Josephson array at offset charge 1/2 on the ruby lattice: moment bootstrap

On the infinite ruby lattice (the 3.4.6.4 tiling), each site has a phase θ and an integer charge n = −i∂/∂θ. A site has 2 hexagon bonds and 2 triangle bonds. With ν = n − 1/2 and θ_ij = θ_i − θ_j,
H = ½ Σ ν_i² − 0.05 Σ_hexagon cos θ_ij − 0.15 Σ_triangle cos θ_ij.
Bound the ground-state energy per site, e.

Bounds and proved ranges are rounded outwards (lower ends down, upper ends up). Gaps come from the rounded bounds.

A first lower bound is an uncertainty relation. Let C + iS = 0.05 Σ_hexagon exp i(θ − θ_j) + 0.15 Σ_triangle exp i(θ − θ_j) around a site, so that C² + S² ≤ 0.16. For A = ν − i(3/4)S, A†A ≥ 0 reads ν² ≥ ¾C − (9/16)S². A site's energy is at least ½ν² − ½C ≥ (9/32)C² − (1/8)C − 0.045, so e ≥ −53/900. Using instead ν² ≥ 1/4 and C ≤ 0.4 gives −0.075.

Trial states give the upper bounds 0.0643 from a mean-field product with ⟨n⟩ = 0.50 and |⟨exp iθ⟩| = 0.60; 0.0556 from a product of clusters of 3 sites.

The bootstrap works with the moments of a large periodic lattice's ground state, which stays a ground state when averaged over the space group, complex conjugation, the global phase and (θ, ν) → (−θ, −ν). Let 1 be a neighbour of site 0 across a hexagon bond and 2 be a neighbour across a triangle bond, with a prime for another such neighbour, and average over the choices. Products are Weyl-ordered. Then
e = ½⟨ν²⟩ − 0.05⟨cos(θ₀ − θ₁)⟩ − 0.15⟨cos(θ₀ − θ₂)⟩.
Minimizing this under constraints that the ground state obeys gives a lower bound. For any operators O, the matrix ⟨O†O′⟩ is positive (positivity), and ⟨[H, O]⟩ = 0 (stationarity). As no O can lower the energy, the matrix G(O, O′) = ½⟨O†[H, O′] + O′†[H, O]⟩ is positive too (stability). For example,
⟨[H, ν₀ exp i(θ₀ − θ₁)]⟩ = −0.025 − 0.025⟨cos(θ₁ − θ₁′)⟩ − 0.15⟨cos(θ₁ − θ₂)⟩ − ⟨ν₀ν₁ cos(θ₀ − θ₁)⟩ + ⟨ν₀² cos(θ₀ − θ₁)⟩ + 0.025⟨cos(2θ₀ − 2θ₁)⟩ + 0.025⟨cos(2θ₀ − θ₁ − θ₁′)⟩ + 0.15⟨cos(2θ₀ − θ₁ − θ₂)⟩ = 0
⟨[H, ν₀ exp i(θ₀ − θ₂)]⟩ = −0.075 − 0.05⟨cos(θ₁ − θ₂)⟩ − 0.075⟨cos(θ₂ − θ₂′)⟩ − ⟨ν₀ν₂ cos(θ₀ − θ₂)⟩ + ⟨ν₀² cos(θ₀ − θ₂)⟩ + 0.075⟨cos(2θ₀ − 2θ₂)⟩ + 0.05⟨cos(2θ₀ − θ₁ − θ₂)⟩ + 0.075⟨cos(2θ₀ − θ₂ − θ₂′)⟩ = 0
G(ν, ν) = 0.05⟨cos(θ₀ − θ₁)⟩ + 0.15⟨cos(θ₀ − θ₂)⟩
G(exp(iθ), exp(iθ)) = 1/2
G(ν exp(iθ), ν exp(iθ)) = 1/8 + (3/2)⟨ν²⟩ + 0.05⟨cos(θ₀ − θ₁)⟩ + 0.15⟨cos(θ₀ − θ₂)⟩
G(exp(iθ), ν exp(iθ)) = 1/4 + ⟨ν²⟩

The first rung is positivity for the operators 1, ν₀, and ν_j and exp ±iθ_0j for the 4 neighbours j of site 0. Later rungs add stationarity and stability, which grow with the moments in use, and these groups of operators (not counting any that the first rung has):
phases (25 operators): exp iθ within three steps
far (30 operators): ν and exp iθ_ij on bonds with an end within one step
two-step (28 operators): exp iθ_ik for two-step paths ijk that contain site 0
doubles (44 operators): exp 2iθ_ij on bonds at site 0, and exp ±i(θ_ji + θ_jk) for paths ijk that contain site 0
kicks (26 operators): exp iθ_i times 1, ν_i, ν_j or exp iθ_ij on the same bonds
currents (16 operators): ν_i exp ±iθ_ij there
integers: ⟨O†N(N − 1)O′⟩ is positive for phase factors O, as N = n₀ or n₀ + n_j is a whole number
Each dual certificate is checked in interval arithmetic. Its residual is controlled by a priori bounds from ⟨ν²⟩ ≤ 0.66, which holds because e is at most the energy of n = 0.

Each row keeps the earlier constraints. Where there was a choice, the first column shows the gap that each candidate would leave, and the best was taken. Gaps to 0.0556 are relative to the best trial state's gain over the state n = 0, which is 1/8 − 0.0556 = 0.0694.
gap if added | added | moments | largest matrix | e ≥ | gap | seconds (other candidates excluded)
– | first rung | 17 | 14 | −0.0387 | 136% | 0.02
phases 136%, far 132%, two-step 126%, doubles 114%, kicks 108%, currents 109%, integers 76%, stationarity 136%, stability 136% | integers | 101 | 14 | 0.0027 | 76% | 0.03
phases 76%, far 71%, two-step 68%, doubles 56%, kicks 31%, currents 31%, stationarity 75%, stability 76% | currents | 113 | 30 | 0.0343 | 31% | 0.04
phases 25%, far 22%, two-step 18%, doubles 26%, kicks 24%, stationarity 30%, stability 28% | two-step | 399 | 58 | 0.0428 | 18% | 0.2
phases 18%, far 18%, doubles 17%, kicks 18%, stationarity 18%, stability 18% | doubles | 716 | 102 | 0.0437 | 17% | 0.4
phases 17%, far 17%, kicks 17%, stationarity 17%, stability 17% | far | 929 | 130 | 0.0441 | 17% | 0.8
phases 17%, kicks 17%, stationarity 16%, stability 16% | stationarity | 929 | 130 | 0.0447 | 16% | 1
phases 16%, kicks 16%, stability 16% | stability | 1329 | 130 | 0.0448 | 16% | 4
phases 16%, kicks 15% | kicks | 1329 | 130 | 0.0449 | 15% | 3
– | phases | 1590 | 130 | 0.0452 | 15% | 6
The last rung has 153 stationarity equations. Its gap is 102% without integers, 17% without currents, 16% without two-step, 16% without doubles, 16% without kicks and still 15% without any one of phases, stationarity, stability or far.

Some optimal moments of the first and last rungs follow. They are uncertified, and quantities at an optimum use their unrounded values. Extremizing a moment on the last rung, with the energy held below the best trial state's, proves a range for it. A dash marks a first-rung moment that isn't in e, or a range that wasn't calculated.
moment | first rung | last rung | proved range
⟨ν²⟩ | 0.066 | 0.268 | 0.257 to 0.302
⟨cos(θ₀ − θ₁)⟩ | 0.36 | 0.37 | 0.06 to 0.47
⟨cos(θ₀ − θ₂)⟩ | 0.36 | 0.47 | 0.35 to 0.51
⟨ν₀ν₁⟩ | – | −0.021 | –
⟨cos(2θ₀ − 2θ₁)⟩ | – | −0.008 | –
At the last optimum, G(exp(iθ), ν exp(iθ))² ≤ G(exp(iθ), exp(iθ)) G(ν exp(iθ), ν exp(iθ)) reads 0.518² ≤ 0.500 × 0.616. In all, 0.0452 ≤ e ≤ 0.0556.

With integers, currents, two-step, doubles and far added, at other Josephson couplings:
factor | e ≥ | trial state's e | ⟨ν²⟩
1/4 | 0.1066 | 0.1099 | 0.249 to 0.264
1/2 | 0.0871 | 0.0933 | 0.249 to 0.283
2 | −0.056 | −0.034 | 0.25 to 0.44
4 | −0.289 | −0.253 | 0.29 to 0.67